Bounds from concavity in the Kondo lattice model on the three-leg ladder at n = 1

Spin-½ electrons move on an infinite one-dimensional lattice with sites A, B and C in each cell. Each site i also has a localized spin ½, labelled i′. Each cell's bonds, with the far end's cell offset in brackets, are of three types:
  α (legs): A–A(1), C–C(1), with t = 1
  β (legs): B–B(1), with t = 1
  γ (rungs): A–B, B–C, with t = 0.5
Coordination numbers are 3 for A and C, and 4 for B.

  H = −Σ_bonds t T_ij + Σ_sites J_K S_i·S_i′,

with T_ij = Σ_σ (c†_iσ c_jσ + h.c.) and S_i the spin at i. Here J_K = 4. There is n = 1 electron per site, and e is the ground-state energy per site. What do energy bounds at other values of J_K prove about w = ⟨∂H/∂J_K⟩ per site, in any ground state at J_K = 4?

Bounds on e and w are rounded outwards (lower ones down, upper ones up). Gaps come from the printed numbers.

Here w = (2/3)⟨S_i·S_i′ on A and C⟩ + (1/3)⟨S_i·S_i′ on B⟩, averaged over equivalent terms. The ground state at J_K = 4 is a trial state at any other J_K, so e(J_K) ≤ e(4) + (J_K − 4)w. A lower bound at a larger J_K therefore limits w from below, and one at a smaller J_K from above.

Lower bounds come from Anderson's argument. In a symmetry-averaged state equivalent terms have equal means, so one cell of H has the same mean as any cluster operator h with the same total coefficient for each type of term. That mean is at least the lowest level of h over all particle numbers, or the sum of these if several clusters share h. The equivalent sites are A ~ C. The coefficients are optimized on the sites A0 B0 A1 (I) and B0 B1 B2 (II), and then on A0 B0 A1 B1 A2, there with T_ij and S_i·S_j allowed on further pairs, in 5 s a point. Sites are named by position, so B1 is site B of cell 1. Upper bounds are from matrix-product states of bond dimension up to 56. The gap between the two is given relative to the energy that the upper bound gains over uncorrelated sites, filled at random so as to minimize just the on-site terms.

At J_K = 4, with sites numbered from 1 as listed, the coefficients on three sites round to
  h on I = −2 T_13 − T_12 + 7.65 S_1·S_1′ + 0.35 S_3·S_3′.
  h on II = −(T_12 + T_23)/2 + 0.04(S_1·S_1′ + S_3·S_3′)/2 + 3.96 S_2·S_2′.
With 0, 1, 2, … electrons the lowest levels are about 0.00, −6.51, −6.931, −6.936, −6.931, −6.51, 0.00 on I; 0.00, −3.130, −3.161, −3.175, −3.161, −3.130, 0.00 on II. The proved minima give e ≥ [−6.9362 − 3.1750]/3 ≥ −3.371.

At J_K = 8, the coefficients on three sites round to
  h on I = −2 T_13 − T_12 + 15.86 S_1·S_1′ + 0.14 S_3·S_3′.
  h on II = −(T_12 + T_23)/2 + 0.01(S_1·S_1′ + S_3·S_3′)/2 + 7.99 S_2·S_2′.
The levels are about 0.00, −12.30, −12.430, −12.431, −12.430, −12.30, 0.00 on I; 0.00, −6.075, −6.081, −6.084, −6.081, −6.075, 0.00 on II. The proved minima give e ≥ [−12.4307 − 6.0843]/3 ≥ −6.172.

The table's other lower bounds, including all those on 5 sites, come from separate certificates that are not shown. Unless stated otherwise, what follows uses the better lower bound in each row.
J_K | lower bound, 3 sites | lower bound, 5 sites | upper bound | uncorrelated sites | gap
0 | −1.963 | −1.651 | – | – | –
1 | −2.030 | −1.737 | – | – | –
2 | −2.297 | −2.074 | −1.839 | −1.500 | 69%
3 | −2.768 | −2.626 | – | – | –
4 | −3.371 | −3.275 | −3.188 | −3.000 | 46%
6 | −4.734 | −4.678 | – | – | –
8 | −6.172 | −6.132 | −6.096 | −6.000 | 38%
12 | −9.113 | −9.088 | – | – | –
16 | −12.084 | −12.066 | – | – | –

The chords from J_K = 4 are:
  to 0: w ≤ (−3.188 + 1.651)/4 ≤ −0.384
  to 1: w ≤ (−3.188 + 1.737)/3 ≤ −0.483
  to 2: w ≤ (−3.188 + 2.074)/2 ≤ −0.557
  to 3: w ≤ (−3.188 + 2.626) ≤ −0.562
  to 6: w ≥ (−4.678 + 3.188)/2 ≥ −0.745
  to 8: w ≥ (−6.132 + 3.188)/4 ≥ −0.736
  to 12: w ≥ (−9.088 + 3.188)/8 ≥ −0.738
  to 16: w ≥ (−12.066 + 3.188)/12 ≥ −0.740
So −0.736 ≤ w ≤ −0.562, from J_K = 8 and 3. The trial state has −0.706 (uncertified). With three sites the range is −0.741 to −0.445. The short chord to 6 is not the best, and over so small a step the gap 0.087 amounts to 0.044 in w.

At J_K = 2 the best chords go to 6 and 1: w ≥ (−4.678 + 1.839)/4 ≥ −0.710 and w ≤ (−1.839 + 1.737) ≤ −0.102, against −0.621 in the trial state.
At J_K = 8 the best chords go to 16 and 6: w ≥ (−12.066 + 6.096)/8 ≥ −0.747 and w ≤ (−6.096 + 4.678)/2 ≤ −0.709, against −0.738 in the trial state.
These two ranges overlap, so they do not prove that w changes at all. Concavity also fills in the table: e(5) is at least the average of −3.275 and −4.678, so at least −3.977, and at most −3.188 + 1 × (−0.562) ≤ −3.750.